A Delsarte–Yudin test of 9 mutually unbiased real bases in dimension 16 as a ground state of 1/r on ℝP¹⁵

N = 144 undirected axes in ℝ¹⁶ act as classical particles. Two at an angle θ have the distance r = sin θ. The energy E sums 1/r over all 10296 pairs, and E₀ is its minimum. The candidate is all 9 mutually unbiased bases that are known to exist here.

Bounds are rounded outwards (lower ones down, upper ones up).

A vector is orthogonal to the 15 others of its basis, and has squared overlap 1/16 with the 128 in other bases.

With t = cos²θ, a pair has f(t) = 1/(1 − t)^(1/2). The zonal polynomials of ℝP¹⁵ are P₁ = (16t − 1)/15, P₂ = (120t² − 36t + 1)/85, P₃ = (704t³ − 440t² + 60t − 1)/323, … Decimals are calculated from unrounded values, and then rounded.
t | partners n | f | P₁ | P₂ | P₃
0 | 15 | 1 | −1/15 | 1/85 | −1/323
1/16 | 128 | 1.032795559 | 0 | −5/544 | 77/20672
So E/N = ½ Σ n f = 73.59891578. The candidate's structure factors S_k = 1 + Σ n P_k are S₁ = 0, S₂ = 0, S₃ = 462/323, so it's a 2-design. Any configuration's S_k are sums of squares, and for h = Σ c_k P_k,
2E/N = 144c₀ − h(1) + Σ n (f − h) + Σ_(k≥1) c_k S_k.
A bound needs h ≤ f and c₁, c₂, … ≥ 0.

Equality needs h to touch f at each of the candidate's values of t, tangentially except at 0. That takes degree 2, which the design's strength covers. The divided differences of f at 0, 1/16, 1/16 are
order 0: 1, 1.032795559, 1.032795559
order 1: 0.5247289438, 0.5508242981
order 2: 0.4175256689
Newton's products expand as
t = 1/16 + (15/16) P₁
t(t − 1/16) = 5/768 + (57/256) P₁ + (17/24) P₂
So h = 1.035513825 + 0.5848980846 P₁ + 0.2957473488 P₂. The slack f − h = t(t − 1/16)² f⁽³⁾(ξ)/6 is nonnegative, like every derivative of f.

Hence E₀/N ≥ (144c₀ − h(1))/2 ≈ (144 × 1.035513825 − 1.916159258)/2. Both slack sums vanish exactly on the candidate, so it is a ground state, and 73.598915 ≤ E₀/N ≤ 73.598916. Newton's products have no negative coefficient on P₁, P₂, …, so the proof works for every f with nonnegative derivatives: the candidate is universally optimal in Cohn and Kumar's sense.

Lower degrees give 73.588 (degree 1, contacts at 0.056).